A sum of squares for an interacting p-wave superconductor on a star with three arms

The c are fermion operators, and n = c†c. The number of particles is free. Enclose the lowest eigenvalue E₀ of
  (a) H = 2n₁n₂ + 2n₁n₃ + 2n₁n₄ + (2c₂c₁ + 2c₃c₁ + 2c₄c₁ − c†₁c₂ − c†₁c₃ − c†₁c₄ + h.c.)
  (b) H = −4n₁ − 4n₂ − 4n₃ − 4n₄ + 3n₁n₂ + 3n₁n₃ + 3n₁n₄ + (2c₂c₁ + 2c₃c₁ + 2c₄c₁ − c†₁c₂ − c†₁c₃ − c†₁c₄ + h.c.)

Bounds are rounded outwards (lower ones down, upper ones up). Unless stated otherwise, percentages come from the rounded numbers as printed.

(a) The aim is to write the energy as a constant plus squares A†A, whose means cannot be negative. H is unchanged by complex conjugation and the site permutations (2 3 4) and (2 3). Average the ground state over the group that these generate, and write ≃ between operators that then have equal means. Then H ≃ 12c₂c₁ − 6c†₁c₂ + 6n₁n₂. Take
  A₁ = 4c†₁ − 7n₁c₃ − n₁c₄
    A₁†A₁ = 16 − 16n₁ + 49n₁n₃ + n₁n₄ + (28c₃c₁ + 4c₄c₁ + 7n₁c†₃c₄ + h.c.) ≃ 16 − 16n₁ + 64c₂c₁ + 50n₁n₂ + 14n₁c†₂c₃
  A₂ = 7c₁ − 3c₂ − 4c₃ − 3c₄ + 2c†₁ + 3c†₂ + 4c†₃ + 3c†₄ + 3n₁c₄
    A₂†A₂ = 38 + 45n₁ − 9n₁n₄ + (27c₂c₁ + 36c₃c₁ + 21c₄c₁ − 27c†₁c₂ − 36c†₁c₃ − 27c†₁c₄ − 9n₁c₄c₂ − 12n₁c₄c₃ − 9n₁c†₂c₄ − 12n₁c†₃c₄ + h.c.) ≃ 38 + 45n₁ + 168c₂c₁ − 180c†₁c₂ − 9n₁n₂ − 42n₁c†₂c₃
Let W = 3A₁†A₁ + A₂†A₂, and compare it with the energy term by term:
operator | coefficient in W | in 30H
c†₁c₂ | −180 | −180
c₂c₁ | 3·64 + 168 = 360 | 360
n₁n₂ | 3·50 − 9 = 141 | 180
n₁c†₂c₃ | 3·14 − 42 = 0 | 0
n₁ | 3·(−16) + 45 = −3 | 0
1 | 3·16 + 38 = 86 | 0
So 30H ≃ W − 86 + 3n₁ + 39n₁n₂. As ⟨W⟩ ≥ 0 and products of n's have means in [0, 1] and the other terms in [−½, ½], E₀ ≥ −43/15 ≥ −2.8667.

For an upper bound, take the state (unnormalized; a ket lists its sites' occupations, and its own creation operators stand in the order of those sites):
  7|0000⟩ − 3|1100⟩ − 3|1010⟩ − 3|1001⟩ on sites 1, 2, 3 and 4, with ⟨c†₁c₂⟩ = ⟨c†₁c₃⟩ = ⟨c†₁c₄⟩ = 0, ⟨c₂c₁⟩ = ⟨c₃c₁⟩ = ⟨c₄c₁⟩ = −21/76, ⟨n₁n₂⟩ = ⟨n₁n₃⟩ = ⟨n₁n₄⟩ = 9/76
This gives 0 from the hopping, 12·(−21/76) = −63/19 from the pairing and 6·(9/76) = 27/38 from the interaction. So ⟨H⟩ = −99/38 ≤ −2.6052.

Hence −2.8667 ≤ E₀ ≤ −2.6052, a gap of 7.9% of the energy that the trial state gains by hopping and pairing (3.316). Numerically (uncertified) E₀ ≈ −2.6056, so the lower bound has over 99% of the slack. Of the unrounded lower bound's slack in the ground state, in shares rounded to add up, the squares in turn hold 7%, 19%, and the leftover terms 74%.

(b) Average as before. Then H ≃ −4n₁ − 12n₂ + 12c₂c₁ − 6c†₁c₂ + 9n₁n₂. Take
  A₁ = 11c₁ − 2c₂ − 2c₃ − 2c₄ + 12c†₂ + c†₄ + 2n₁c₂ + 2n₁c₃ + 2n₁c₄ − 5n₁c†₂ − n₁c†₄ + n₂c†₁
    A₁†A₁ = 145 + 25n₁ − 139n₂ + 4n₃ + 3n₄ + 90n₁n₂ − 4n₁n₃ − 3n₁n₄ + (132c₂c₁ + 11c₄c₁ + 24c₃c₂ + 22c₄c₂ − 2c₄c₃ − 29c†₁c₂ − 22c†₁c₃ − 22c†₁c₄ + 4c†₂c₃ − 8c†₂c₄ + 4c†₃c₄ − 24n₁c₃c₂ − 22n₁c₄c₂ + 2n₁c₄c₃ − 4n₁c†₂c₃ + 8n₁c†₂c₄ − 4n₁c†₃c₄ + h.c.) ≃ 145 + 25n₁ − 132n₂ + 286c₂c₁ − 146c†₁c₂ + 83n₁n₂
  A₂ = c†₁ − n₄c†₁
    A₂†A₂ = 1 − n₁ − n₄ + n₁n₄ ≃ 1 − n₁ − n₂ + n₁n₂
Let W = A₁†A₁ + 133A₂†A₂:
operator | in W | in 24H
c†₁c₂ | −146 | −144
c₂c₁ | 286 | 288
n₁n₂ | 83 + 133 = 216 | 216
n₁ | 25 + 133·(−1) = −108 | −96
n₂ | −132 + 133·(−1) = −265 | −288
1 | 145 + 133 = 278 | 0
So 24H ≃ W − 278 + 12n₁ − 23n₂ + 2c₂c₁ + 2c†₁c₂. Thus E₀ ≥ (−278 − 23 − 1 − 1)/24 = −101/8 = −12.625.

For an upper bound, take the state:
  |1110⟩ − |1101⟩ + |1011⟩ + 6|0111⟩ on sites 1, 2, 3 and 4, with ⟨c†₁c₂⟩ = ⟨c†₁c₃⟩ = ⟨c†₁c₄⟩ = 2/13, ⟨c₂c₁⟩ = ⟨c₃c₁⟩ = ⟨c₄c₁⟩ = 0, ⟨n₁n₂⟩ = ⟨n₁n₃⟩ = ⟨n₁n₄⟩ = 2/39, ⟨n₁⟩ = 1/13, ⟨n₂⟩ = ⟨n₃⟩ = ⟨n₄⟩ = 38/39
This gives −6·(2/13) = −12/13 from the hopping, 0 from the pairing, 9·(2/39) = 6/13 from the interaction and −4·(1/13) − 12·(38/39) = −12 from the site terms. So ⟨H⟩ = −162/13 ≤ −12.4615.

Hence −12.625 ≤ E₀ ≤ −12.4615, a gap of 18% of the energy that the trial state gains by hopping and pairing (0.923). Numerically E₀ ≈ −12.4641, so the lower bound has 98% of the slack. The squares hold 7%, 0%, and the leftover terms 93%.